Nucleation of superconductivity at a surface in a stepped magnetic field

The linearized Ginzburg–Landau operator H = −∂²/∂x² + (−i∂/∂y − A(x))² acts in the continuum half-plane, with ∂ψ/∂x = ½ψ at x = 0. The field B = A′ is 1 for 0 < x < 2, 2 for 2 < x < 3 and 1 for x > 3, and A(0) = 0. Enclose E, the bottom of the spectrum.

Bounds are rounded outwards (lower ones down, upper ones up), and the least values of G and the parabolas' minima are rounded down. Gaps come from the printed numbers.

Here A = x, 2x − 2 and x + 1 in turn. For ψ = e^(iky)f(x), the potential for f is (A − k)², with lowest level E(k).

From above, take f = 15 + 4x − 4x² on 0 < x < 2.5, and 0 elsewhere.
x | ∫f² | ∫f′² | ∫Af² | ∫A²f²
0 to 2 | 5806/15 | 224/3 | 4798/15 | 38392/105
2 to 2.5 | 263/30 | 296/3 | 1189/60 | 9479/210
The best k is ⟨A⟩ ≈ 0.85815, with energy 0.4379 + 1.0378 − 0.7364 + 0.2842 (the last from the boundary), so E ≤ 1.024.

At k = 0.9, for any continuous F, expanding ∫(f′ + Ff)² ≥ 0 bounds E(k) by the least of G = F′ − F² + (A − 0.9)².
x | F | G | least
0 to 0.25 | −0.5 + 0.56x | 1.12 − 1.24x + 0.6864x² | 0.852
0.25 to 0.5 | −0.54 + 0.72x | 1.2384 − 1.0224x + 0.4816x² | 0.847
0.5 to 0.75 | −0.58 + 0.8x | 1.2736 − 0.872x + 0.36x² | 0.822
0.75 to 1 | −0.64 + 0.88x | 1.2804 − 0.6736x + 0.2256x² | 0.832
1 to 1.25 | −0.68 + 0.92x | 1.2676 − 0.5488x + 0.1536x² | 0.821
1.25 to 1.5 | −0.78 + x | 1.2016 − 0.24x | 0.841
1.5 to 1.75 | −0.9 + 1.08x | 1.08 + 0.144x − 0.1664x² | 0.822
1.75 to 2 | −1.53 + 1.44x | −0.0909 + 2.6064x − 1.0736x² | 0.827
2 to 2.25 | −1.53 + 1.44x | 7.5091 − 7.1936x + 1.9264x² | 0.827
2.25 to 2.5 | −0.99 + 1.2x | 8.6299 − 9.224x + 2.56x² | 0.835
2.5 to 2.75 | 0.81 + 0.48x | 8.2339 − 12.3776x + 3.7696x² | 0.849
2.75 to 3 | 5.98 − 1.4x | −28.7504 + 5.144x + 2.04x² | 0.823
above 3 | −1.22 + x | −0.4784 + 2.64x | 7.441
The boundary term has the right sign, as F(0) = −0.5 ≥ −0.5, so E(0.9) ≥ 0.821, against an uncertified estimate of 0.905.

Outside −2.5 ≤ k ≤ 6.5, |A − k| ≥ 2.5 for 0 ≤ x ≤ 3. Any zero of A − k then has 2.5 magnetic lengths of uniform field on each side. Cut out with Neumann ends, that oscillator starts above 0.98|B|, and the potential is higher everywhere else, so E(k) ≥ 0.98. In between, E(k) − k² is a minimum of functions linear in k, so it's concave and lies above its chords. Fine step potentials bound E(k) at each node:
k | E(k) ≥ | parabola below E back to the last node (rounded) | its minimum
−2.5 | 10.250 | – | –
0.3 | 1.154 | k² − 1.0486k + 1.3786 | 1.154 at 0.3
0.8 | 0.914 | k² − 1.5800k + 1.5380 | 0.913 at 0.79
0.92 | 0.904 | k² − 1.8033k + 1.7167 | 0.903 at 0.90
1 | 0.906 | k² − 1.8950k + 1.8010 | 0.903 at 0.948
1.2 | 0.938 | k² − 2.0400k + 1.9460 | 0.905 at 1.02
1.8 | 1.190 | k² − 2.5800k + 2.5940 | 0.929 at 1.29
3 | 1.623 | k² − 4.4392k + 5.9405 | 1.013 at 2.22
4 | 1.345 | k² − 7.2780k + 14.4570 | 1.214 at 3.64
4.8 | 1.091 | k² − 9.1175k + 21.8150 | 1.032 at 4.56
5.3 | 1.025 | k² − 10.2320k + 27.1646 | 0.991 at 5.12
5.7 | 1.006 | k² − 11.0475k + 31.4868 | 0.974 at 5.52
6.1 | 1.001 | k² − 11.8125k + 35.8473 | 0.963 at 5.91
6.5 | 1.000 | k² − 12.6025k + 40.6663 | 0.960 at 6.30
The weakest stretch, 0.92 to 1, gives E ≥ 0.903.

Finite elements at k = 0.936 give E ≤ 0.904663. Adding nodes where the bound is weakest, with each E(k) bounded to five places:
nodes | weakest k | lower | gap/max abs(B) | seconds
2 | 2.51 | −15 | 8.0 | 0.5
4 | 4.84 | −1.8 | 1.4 | 0.9
7 | 4.05 | 0.52 | 0.19 | 1
11 | 1.22 | 0.857 | 0.024 | 2
16 | 0.94 | 0.90448 | 9.2e-5 | 3
17 | 0.93 | 0.904576 | 4.4e-5 | 3
With 17 nodes, the parabolas stay above the unrounded upper bound outside [0.92, 0.95], so any minimizing k lies there.

At k = 0.936, ⟨x⟩ ≈ 0.93, ⟨(A − k)²⟩ ≈ 0.342 and E″ ≈ 1.1, and the regions hold 0.96171, 0.03806 and 2.3e-4 of the state (uncertified). The band dips at least 0.095 below the bulk Landau level 1. The commutator bound H ≥ B ≥ 1 is false here, as it omits a boundary term.